The number of promoted electrons in 3-chloroaniline from energy bounds alone

3-Chloroaniline, C₆H₆ClN, is the planar ring C(NH₂)–CH–C(Cl)–CH–CH–CH, numbered 1 to 6 in that order, with N7 on C1 and Cl8 on C3. The ring atoms lie on a circle in the yz plane, with z pointing from its centre to C1 and numbers increasing from +z towards +y, and outside bonds are radial (120° angles within substituents). It has C1–C2 = 1.41, C2–C3 = 1.39, C3–C4 = 1.40, C4–C5 = 1.40, C5–C6 = 1.39, C6–C1 = 1.41, C1–N7 = 1.38, C3–Cl8 = 1.75, N–H = 1.01 and C–H = 1.09 Å. Ĥ is the Coulomb Hamiltonian of 10 π electrons (56 more are frozen) in 8 orbitals: π₁² π₂² π₃² π₄² π₅² of Hartree–Fock (RHF) in cc-pVDZ, and the 3 virtual π combinations closest to the STO-3G space. Its rounded integrals define a finite-basis problem, not the continuum one. Energies are in mEh, with totals counted from E(RHF) = −744.675 Eh. The Fock levels are π₁ −551 (21% on C1), π₂ −496 (47% on Cl8), π₃ −432 (28% on Cl8), π₄ −338 (30% on C2), π₅ −291 (29% on C4), π₆ 229 (31% on C3), π₇ 247 (35% on C1) and π₈ 460 (20% on C1). Percentages are uncertified weights of orbitals on atoms and, below, of vectors in excitations i → a of the RHF determinant (only the largest are listed).

ψ is the lowest of 1176 ¹A′ states (in Cs), and A is the number of promoted electrons, the total occupation of the orbitals that RHF leaves empty. Operators are projected on these states. Enclose ⟨A⟩ in ψ from the concavity of the lowest energy of Ĥ + λA, using a sharp floor under the second level and these trial states, found anew at each λ in fixed orbitals: configuration interaction truncated by excitation rank. Bounds are rounded outwards. Widths are taken from the printed bounds; other table entries, intermediate steps and diagnostics use unrounded values.

As exceptions, the worked example's bounds on ⟨A⟩, its δ, each λ* and ratios quoted in the text come from the printed numbers. The Ritz bound U is rounded up, and Temple's L down.

The RHF value is 0. A's spectrum lies between A₋ = 0 and A₊ = 6. With ψ as a trial state, the lowest ¹A′ level of Ĥ + λA obeys E₀(λ) ≤ E₀(0) + λ⟨A⟩. So ⟨A⟩ is enclosed by a Ritz bound U ≥ E₀(0) and Temple's L = E − σ²/(β − E) ≤ E₀(±λ), where E and σ are a trial state's mean energy and spread. β is the second level (at λ = 0, 47% π₅ → π₆) rounded down, and is proved by an untimed Cholesky factorization after lifting the lowest state. λ is in mEh.

CISDT (466 functions) has U = −61.7. At λ = 200, L = −41.08 − 43.257²/(405 + 41.08) ≈ −45.3, so ⟨A⟩ ≥ (−45.3 + 61.7)/200 ≈ 0.08. At λ = −50, L = −70.79 − 73.734²/(109 + 70.79) ≈ −101.1, so ⟨A⟩ ≤ (−61.7 + 101.1)/50 ≈ 0.79.
λ | E | σ | β | L | ⟨A⟩
−200 | −127.9 | 123 | −97 | −613.1 | ≤ 2.76
−100 | −83.2 | 85.7 | 44 | −141.0 | ≤ 0.80
−50 | −70.8 | 73.7 | 109 | −101.1 | ≤ 0.79
−20 | −65.0 | 68.0 | 147 | −86.9 | ≤ 1.26
−10 | −63.3 | 66.3 | 159 | −83.1 | ≤ 2.14
0 | −61.7 | 64.6 | 172 | −79.6 | –
50 | −54.8 | 57.5 | 232 | −66.3 | ≥ −0.10
100 | −49.3 | 51.8 | 291 | −57.2 | ≥ 0.04
200 | −41.1 | 43.3 | 405 | −45.3 | ≥ 0.08
500 | −27.5 | 29.0 | 733 | −28.7 | ≥ 0.06
1000 | −17.8 | 18.8 | 1255 | −18.2 | ≥ 0.04

Summed over excited states, the uncertified curvature −E₀″(0) is χ = 2×0.102²/339 (67% π₅ → π₇) + 2×0.242²/522 (30% π₂ → π₇) + 2×0.192²/547 (39% π₂ → π₇) + 2×0.242²/558 (9.2% π₁ → π₇) + … ≈ 0.00106. If the uncertainty δ = U − L(0) = 17.9 and χ stayed constant, ±λ would give a width of 2δ/λ + χλ, which is least, 0.39, at λ* = √(35.8/0.00106) ≈ 180. At the two best λ, though, E − L is 4.2 and 30. Of the actual 0.71, rounding aside, about 76% comes from the errors of L, 14% from curvature and the rest from the error of U. Upper bounds E cannot replace L: doing so at λ = ±20 would claim [0.149, 0.166], and miss the true 0.179.

For each trial space, trying round λ in a range set by λ*, the excitation gap and A's spread, and with the width in units of 0.179, the distance from RHF's 0 to the uncertified true 0.179:
trial | dimension | ms each | δ | λ* | best λ tried | lower | upper | width
RHF | 1 | <0.1 | 300 | 750 | 1000, −50 | A₋ | A₊ | 34
CISD | 136 | 1 | 22 | 200 | 200, −100 | 0.07 | 0.93 | 4.8
CISDT | 466 | 10 | 18 | 180 | 200, −50 | 0.08 | 0.79 | 4.0
CISDTQ | 901 | 73 | 0.33 | 25 | ±20 | 0.156 | 0.213 | 0.32
CISDTQ5 | 1126 | 140 | 0.27 | 23 | ±20 | 0.158 | 0.209 | 0.28

From CISDT to CISDTQ5, δ shrinks 67-fold and the width 14-fold. Every other configuration has A ≥ 1, so the RHF determinant has a weight of at least 0.791 in ψ. The largest changes of occupation from RHF are π₄ −0.067, π₅ −0.062, π₆ +0.077, π₇ +0.071 and π₈ +0.031 (uncertified).